Ground-state phase diagram of the lattice gas on the breathing pyrochlore lattice

The infinite breathing pyrochlore lattice has sites (0,0,0), (2,2,0), (2,0,2), (0,2,2), repeated with periods (5,5,0), (5,0,5) and (0,5,5), with metric R² = x² + y² + z². Each site has an occupation n = 0 or 1, and H = Σ V nᵢnⱼ + Σ W nᵢnⱼnₖ − Σ μ nᵢ, counting each pair once, with couplings labelled by symmetry class. W acts on every image of the equilateral triangle (−3,0,−3), (−3,−3,0), (0,0,0) (1 per site).

class | R² | example | pairs per site
1 | 8 | (0,0,0) to (2,2,0) | 3/2
2 | 18 | (−3,−3,0) to (0,0,0) | 3/2

Bound the ground-state energy per site, E₀, for all real V₁, V₂, W and μ.

With spatial averages θ = ⟨n⟩, P = ⟨nᵢnⱼ⟩ and T = ⟨nᵢnⱼnₖ⟩, the energy per site is E = −μθ + (3/2)V₁P₁ + (3/2)V₂P₂ + WT. An inequality that holds in every state of a small cluster can be averaged over all the cluster's symmetry images. That makes it a linear constraint on these moments in any configuration, periodic or not. Below, a, b, c, … are the values on a cluster's sites, in order, and brackets give the classes of their pairs.

On the pair a (0,0,0), b (2,2,0) [in class 1], L₁ = ⟨b(1−a)⟩ = θ − P₁ ≥ 0.
On the sites of L₁, L₂ = ⟨(1−a)(1−b)⟩ = 1 − 2θ + P₁ ≥ 0.
On the equilateral triangle a (−3,0,−3), b (−3,−3,0), c (0,0,0) [all pairs in class 2; abc in T], ⟨ab(1−c) + ac(1−b) + bc(1−a)⟩ = 3P₂ − 3T, so L₃ = P₂ − T ≥ 0.
On the sites of L₃, ⟨a(1−b)(1−c) + b(1−a)(1−c) + c(1−a)(1−b)⟩ = 3θ − 6P₂ + 3T, so L₄ = θ − 2P₂ + T ≥ 0.
On the sites of L₃, L₅ = ⟨(1−a)(1−b)(1−c)⟩ = 1 − 3θ + 3P₂ − T ≥ 0.
On the regular tetrahedron a (0,−3,−3), b (−3,0,−3), c (−3,−3,0), d (0,0,0), add these lines, whose means follow the arrows:
  a + b + c + d → 4θ
  −2(ab + ac + ad + bc + bd + cd) → −12P₂
  3(abc + abd + acd + bcd) → 12T
Over 2⁴ states the least sum is 0, so L₆ = θ − 3P₂ + 3T ≥ 0.
On the regular tetrahedron a (0,0,0), b (2,2,0), c (2,0,2), d (0,2,2) [all pairs in class 1], the integer N = a+b+c+d has ⟨N⟩ = 4θ and ⟨N²⟩ = 4θ + 12P₁, so (N−1)(N−2) ≥ 0 gives L₇ = 1 − 4θ + 6P₁ ≥ 0.
On the sites of L₆, add:
  −4(a + b + c + d) → −16θ
  4(ab + ac + ad + bc + bd + cd) → 24P₂
  −3(abc + abd + acd + bcd) → −12T
Over 2⁴ states the least sum is −4, so L₈ = 1 − 4θ + 6P₂ − 3T ≥ 0.
On the sites of L₇, N = a+b+c+d has ⟨N⟩ = 4θ and ⟨N²⟩ = 4θ + 12P₁, so (N−2)(N−3) ≥ 0 gives L₉ = 3 − 8θ + 6P₁ ≥ 0.

These, with the obvious P₁ ≥ 0 and T ≥ 0, enclose a polytope with 17 vertices. As E is linear, its least value at a vertex bounds E₀ from below.

vertex | k with Lₖ = 0 | θ | P₁ | P₂ | T | E
I | 1, 2, 3, 4, 5, 8 | 1 | 1 | 1 | 1 | (3V₁ + 3V₂ + 2W − 2μ)/2
II | 2, 4, 5, 6, 9 | 3/4 | 1/2 | 1/2 | 1/4 | (3V₁ + 3V₂ + W − 3μ)/4
III | 5, 6, 7, 8, 9 | 1/2 | 1/6 | 1/6 | 0 | (V₁ + V₂ − 2μ)/4
IV | 3, 7, 8 | 1/4 | 0 | 0 | 0 | −μ/4
V | 1, 3, 4, 6 | 0 | 0 | 0 | 0 | 0
VI | 2, 5, 8, 9 | 3/4 | 1/2 | 7/12 | 1/2 | (6V₁ + 7V₂ + 4W − 6μ)/8
VII | 1, 5, 6, 8 | 1/2 | 1/2 | 1/6 | 0 | (3V₁ + V₂ − 2μ)/4
VIII | 3, 4, 7, 9 | 1/2 | 1/6 | 1/2 | 1/2 | (V₁ + 3V₂ + 2W − 2μ)/4
IX | 6, 7 | 1/4 | 0 | 1/12 | 0 | (V₂ − 2μ)/8
X | 2, 3, 8, 9 | 3/4 | 1/2 | 2/3 | 2/3 | (9V₁ + 12V₂ + 8W − 9μ)/12
XI | 3, 7, 8, 9 | 1/2 | 1/6 | 1/3 | 1/3 | (3V₁ + 6V₂ + 4W − 6μ)/12
XII | 4, 6, 7, 9 | 1/2 | 1/6 | 1/3 | 1/6 | (3V₁ + 6V₂ + 2W − 6μ)/12
XIII | 4, 6, 7 | 1/4 | 0 | 1/6 | 1/12 | (3V₂ + W − 3μ)/12
XIV | 1, 4, 5, 6 | 3/4 | 3/4 | 1/2 | 1/4 | (9V₁ + 6V₂ + 2W − 6μ)/8
XV | 2, 3, 4, 9 | 3/4 | 1/2 | 3/4 | 3/4 | (6V₁ + 9V₂ + 6W − 6μ)/8
XVI | 1, 3, 8 | 1/4 | 1/4 | 0 | 0 | (3V₁ − 2μ)/8
XVII | 3, 4, 7 | 1/4 | 0 | 1/4 | 1/4 | (3V₂ + 2W − 2μ)/8

Periodic structures realize these:
I: the full lattice.
II: vacancies only where x − z ≡ 3 mod 5 (4-site cell, space group R3m).
III: particles only where x ≡ 2 mod 5 (4-site cell, space group Imm2).
IV: particles only where x + y ≡ 4 mod 5 (4-site cell, space group R3m).
V: the empty lattice.
VI: vacancies only where 2x + y ≡ 0, 1 mod 10 (8-site cell, space group C2).
VII: particles only where y ≡ 0 mod 2 (8-site cell, space group P-4m2).
VIII: particles only where y ≡ 0, 7 mod 10 (8-site cell, space group P-4m2).
IX: particles only where 2x + y ≡ 2, 9 mod 10 (8-site cell, space group C2).
X: vacancies only where 2x + z ≡ 1, 4, 7 mod 15 (12-site cell, space group Cm).
XI: particles only where 3x + z ≡ 0, 3, 6, 11, 12, 13 mod 15 (12-site cell, space group C2).
XII: particles only where 3x + z ≡ 0, 1, 6, 7, 12, 13 mod 15 (12-site cell, space group C2).
XIII: particles only where 2x + z ≡ 0, 9, 12 mod 15 (12-site cell, space group Cm).
XIV: vacancies only at (0,0,0), (2,2,0), (2,0,2), (0,2,2), with periods (10,0,0), (0,10,0), (0,0,10) (16-site cell, space group P-43m).
XV: vacancies only at (0,−3,−3), (−3,0,−3), (−3,−3,0), (0,0,0), with periods (10,0,0), (0,10,0), (0,0,10) (16-site cell, space group P-43m).
XVI: particles only at (0,0,0), (2,2,0), (2,0,2), (0,2,2), with periods (10,0,0), (0,10,0), (0,0,10) (16-site cell, space group P-43m).
XVII: particles only at (0,−3,−3), (−3,0,−3), (−3,−3,0), (0,0,0), with periods (10,0,0), (0,10,0), (0,0,10) (16-site cell, space group P-43m).

As all 17 are realized, the bound is always exact. A realized vertex is a ground state wherever no adjacent vertex (in brackets) is lower, for example:
XV: 6V₁ + 3V₂ + 2W ≥ 2μ (I), 3V₂ + 4W ≤ 0 (II), 2μ ≥ 4V₁ + 3V₂ + 2W (VIII), 3V₂ + 2W ≤ 0 (X).
XVI: 9V₁ + 12V₂ + 8W ≥ 6μ (I), V₁ ≤ 0 (IV), 2μ ≥ 3V₁ (V), 3V₁ + 2V₂ ≥ 2μ (VII).
XVII: 3V₂ + 2W ≤ 0 (IV), 2μ ≥ 3V₂ + 2W (V), 2V₁ + 3V₂ + 2W ≥ 2μ (VIII), 3V₂ + 4W ≤ 0 (XIII).

The last table starts from the box in which each moment has its own range, and admits the Lₖ by cluster size. It counts the region's vertices and those that a structure realizes. The searches whose results were kept took 0.06 s, with candidate clusters and inequalities already listed.

inequalities | vertices | realized | relative volume
none | 16 | 2 | 259
up to 2 sites | 12 | 2 | 64.8
up to 3 sites | 10 | 2 | 1.75
up to 4 sites | 17 | 17 | 1.00